A one-dimensional cluster A₃B₂ with contact forces

The real line holds three bosons A of mass 5 and two bosons B of mass 2. H = Σpᵢ²/2mᵢ + Σgᵢⱼδ(xᵢ − xⱼ) over ten pairs (ħ = 1), where g(AA) = −3, g(AB) = −3 and g(BB) = −2. Is A₃B₂ stable, and where is the bottom E of its spectrum?

Decimal bounds, including those on the margin of stability, are rounded outwards (lower ones down, upper ones up). Percentages come from the printed bounds.

A pair of reduced mass μ has the cusp exp(−κ|x|), with κ = −μg: κ(AA) = 3 × 5/2 = 15/2, κ(AB) = 3 × 10/7 = 30/7 and κ(BB) = 2 × 1 = 2. So A₂ is bound at −½ × 15/2 × 3 = −45/4, AB is bound at −½ × 30/7 × 3 = −45/7 and B₂ is bound at −½ × 2 × 2 = −2.

Hall–Post: the internal kinetic energy is the sum of the pairs' relative ones with weights (mᵢ + mⱼ)/19, and each weight divides that pair's energy. That gives E ≥ −3 × (45/4)/(10/19) − 6 × (45/7)/(7/19) − 2/(4/19) = −69901/392 ≥ −178.3189.

Barta: E is at least the least Hψ/ψ of any positive ψ. The product ψ of the ten cusps cancels every δ, and decays in each gap at the rate a = Σκ of the pairs spanning it. With vᵢ = −∂ᵢ ln ψ/mᵢ, the six orderings up to reflection have
ordering | a | v | Hψ/ψ = −Σ½mv² | probability, rounded to sum to 1
AAABB | 165/7, 225/7, 180/7, 104/7 | −33/7, −12/7, 9/7, 38/7, 52/7 | −5445/98 − 360/49 − 405/98 − 1444/49 − 2704/49 = −7433/49 | 0.2294
AABAB | 165/7, 225/7, 209/7, 104/7 | −33/7, −12/7, 8/7, 3, 52/7 | −5445/98 − 360/49 − 64/49 − 45/2 − 2704/49 = −6953/49 | 0.1976
AABBA | 165/7, 225/7, 209/7, 165/7 | −33/7, −12/7, 8/7, 22/7, 33/7 | −5445/98 − 360/49 − 64/49 − 484/49 − 5445/98 = −6353/49 | 0.1246
ABAAB | 165/7, 209/7, 209/7, 104/7 | −33/7, −22/7, 0, 3, 52/7 | −5445/98 − 484/49 − 45/2 − 2704/49 = −7013/49 | 0.2127
ABABA | 165/7, 209/7, 209/7, 165/7 | −33/7, −22/7, 0, 22/7, 33/7 | −5445/98 − 484/49 − 484/49 − 5445/98 = −6413/49 | 0.0670
BAAAB | 104/7, 209/7, 209/7, 104/7 | −52/7, −3, 0, 3, 52/7 | −2704/49 − 45/2 − 45/2 − 2704/49 = −7613/49 | 0.1687
The least value, in BAAAB, proves E ≥ −7613/49 ≥ −155.3674. The probabilities go as 1/Πa, halved for ABABA and BAAAB with no separate mirror image, and averaging with their unrounded values gives E ≤ −144.4147.

The v need not be a gradient. Squaring ∂ᵢ + mᵢvᵢ proves E ≥ −max Σ½mv² whenever the separation speeds of two neighbours, before and after their exchange, add up to at least −2g: 6 for AA, 6 for AB and 4 for BB. The optimum rounds to this, with v reversed and negated in mirror images.
ordering | v | Σ½mv²
AAABB | −4.66, −1.66, 1.34, 5.21, 7.21 | 144.7952
AABAB | −4.79, −1.79, 1.11, 3.24, 7.2 | 144.6866
AABBA | −4.89, −1.89, 1.07, 3.07, 5.11 | 144.56055
ABAAB | −4.91, −2.97, 0.13, 3.13, 7.14 | 144.60525
ABABA | −5.03, −3.04, 0, 3.04, 5.03 | 144.9877
BAAAB | −7.06, −3, 0, 3, 7.06 | 144.6872
In AAABB, for instance, AA has 2 × 3 = 6, AB has 3.87 + 2.13 = 6 with AABAB and BB has 2 × 2 = 4. Hence E ≥ −144.9877.

For an upper bound, let the rate in a gap depend freely on the two groups that it separates: a = 24.1 for A–A₂B₂, 14.4 for B–A₃B, 32.4 for A₂–AB₂, 30.1 for AB–A₂B and 25 for B₂–A₃.
ordering | probability, rounded to sum to 1 | v | Σ½mv² | contacts Σga
AAABB | 0.2361 | −4.82, −1.66, 1.48, 5.3, 7.2 | 150.4 | −72.3 − 97.2 − 75 − 28.8 = −273.3
AABAB | 0.1961 | −4.82, −1.66, 1.15, 3.14, 7.2 | 142.8 | −72.3 − 97.2 − 90.3 − 43.2 = −303
AABBA | 0.1172 | −4.82, −1.66, 1.15, 3, 4.82 | 133.4 | −72.3 − 97.2 − 60.2 − 72.3 = −302
ABAAB | 0.2110 | −4.82, −3, 0, 3.14, 7.2 | 143.6 | −72.3 − 90.3 − 90.3 − 43.2 = −296.1
ABABA | 0.0630 | −4.82, −3, 0, 3, 4.82 | 134.2 | −72.3 − 90.3 − 90.3 − 72.3 = −325.2
BAAAB | 0.1766 | −7.2, −3.14, 0, 3.14, 7.2 | 153.0 | −43.2 − 90.3 − 90.3 − 43.2 = −267
The unrounded entries give E ≤ −144.5614, and sums of 3, 8 and 24 such functions, with identical particles told apart and then symmetrized, give −144.5835, −144.6030 and −144.6091 (2.9 s).

Against E ≤ −144.6091, relative gaps are 23% for Hall–Post, 7.4% for Barta and 0.063% for the unrounded v, whose bound is −144.6998 (20 ms). Uncertified, the optimum's multipliers (and the trial state) give probability 0.241 (0.238) to AAABB, 0.210 (0.211) to ABAAB and 0.196 (0.196) to AABAB, the trial state's three likeliest orderings, while ⟨δ⟩ is 12.52 (12.57) for AA, 9.05 (9.01) for AB and 6.97 (6.93) for BB.

The same bound on the fragments gives thresholds of at least −87.5712 for B + A₃B, at least −62.8635 for A + A₂B₂, −47 for B₂ + A₃, at least −38.3048 for AB + A₂B and at least −30.2820 for A₂ + AB₂. So A₃B₂ is stable, by at least 57.0379, or about 39% of |E|.